10 repelling beads joined by 12 springs

Classical beads a to j move in three dimensions. Each of the springs ab, ai, bc, bj, cd, cg, de, df, fg, fi, gh, ij has the energy r²/2, and each of the 45 pairs of beads adds 1/r, r being their distance. Springs can cross. Enclose the lowest energy E₀.

Bounds are rounded outwards (lower ones down, upper ones up), the best c down, and energies in other dimensions up. Unless stated otherwise, gaps come from the printed bounds, and shares of the gap are rounded so that they add up.

For any w > 0, 1/r ≥ m(w) − wr²/2 with m = (3/2)w^(1/3), and equality at w = 1/r³. Giving each pair a weight w leaves Σ m(w) plus a quadratic form in the positions, with the matrix Ω = L − L(w), where L is the springs' graph Laplacian and L(w) that of the weights. So Ω ⪰ 0 proves E₀ ≥ Σ m(w).

Equal weights. The degrees are 2, 3, 3, 3, 1, 3, 3, 1, 3, 2, and det(λ − L) = λ(λ − 2)²(λ − 4)(λ² − 4λ + 2)(λ⁴ − 12λ³ + 46λ² − 60λ + 20). Its lowest nonzero root, 0.50279, must cover the eigenvalue 10w of L(w), so w = 0.05027 (rounded down) and E₀ ≥ 24.91.

Paths. There are 12, 16, 12, 5 pairs at graph distances D = 1, 2, 3, 4. Try w = c/D³. By Cauchy–Schwarz a pair's r² is at most D times the sum of r² along a shortest path, so it loads each spring there by c/D², shared equally among such paths. The loads, divided by c, are
bc fi: 1 + 4/4 + 5/9 + 2/16 = 2.6806
cd cg df fg: 1 + 3/4 + (7/2)/9 + (3/2)/16 = 2.2326
de gh: 1 + 2/4 + 3/9 + 3/16 = 2.0208
ab ai bj ij: 1 + 2/4 + (3/2)/9 + 1/16 = 1.7292
Loads up to 1 keep Ω ⪰ 0, so c ≈ 0.3731. The unrounded c gives m ≈ 1.0798, 0.5399, 0.3599, 0.2700 and E₀ ≥ 27.26. Testing Ω directly allows c = 0.4918, for 29.89.

Free weights. E is convex in the Gram matrix of the beads, so its minimum in 9 dimensions is easy to find, and its unrounded distances give the best w, here rounded down.
pairs | D | r | w | m | r in 3D
ab ai bj ij | 1 | 1.225 | 0.544 | 1.2245 | 1.22
bc fi | 1 | 1.557 | 0.264 | 0.9623 | 1.56
cd cg df fg | 1 | 1.362 | 0.395 | 1.1006 | 1.36
de gh | 1 | 1.289 | 0.466 | 1.1629 | 1.29
ac af cj fj | 2 | 2.428 | 0.0698 | 0.6176 | 2.44
aj | 2 | 1.432 | 0.34 | 1.0469 | 1.41
bd bg di gi | 2 | 2.560 | 0.0596 | 0.5859 | 2.57
bi | 2 | 1.501 | 0.295 | 0.9985 | 1.50
ce ch ef fh | 2 | 2.552 | 0.0601 | 0.5876 | 2.55
cf | 2 | 1.422 | 0.348 | 1.0551 | 1.42
dg | 2 | 1.837 | 0.161 | 0.8160 | 1.82
ad ag dj gj | 3 | 3.143 | 0.0322 | 0.4772 | 2.95–3.36
be bh ei hi | 3 | 3.706 | 0.0196 | 0.4044 | 3.72
bf ci | 3 | 2.135 | 0.102 | 0.7008 | 2.14
dh eg | 3 | 2.953 | 0.0388 | 0.5078 | 2.93
ae ah ej hj | 4 | 4.256 | 0.0129 | 0.3518 | 3.95–4.58
eh | 4 | 3.842 | 0.0176 | 0.3902 | 3.81
Ω has the diagonal 0.342, 1.093, 1.236, 1.361, 0.292, 1.236, 1.361, 0.292, 1.093, 0.342, and exact elimination finds only the positive pivots 0.342, 0.485, 0.369, 0.724, 0.03, 0.03, 0.04, 0.001, 0.003. So E₀ ≥ 32.372. Weights of 14 digits (0.01 s) give 32.392, and with the best of 150 descents in 3D,
32.392 ≤ E₀ ≤ 32.409.

Relative to the upper bound, the gap is 23% with equal weights, 16% with paths, 7.8% with the best c and 0.052% with free weights. The relaxed optimum spans 4 dimensions (numerically), with Σx² = 19.3, 9.07, 2.14, 1.03 along its principal axes. The trial has Σx² = 19.6, 9.92, 2.14. Of the gap, from unrounded values, 0.4% is the quadratic form Ω, and the tangents lose 99.6%, led by the rows of ad (49.6%), ae (47.6%) and aj (1.3%). The best energies found in 1D (41.514) and in 2D (33.393) obey the same bound.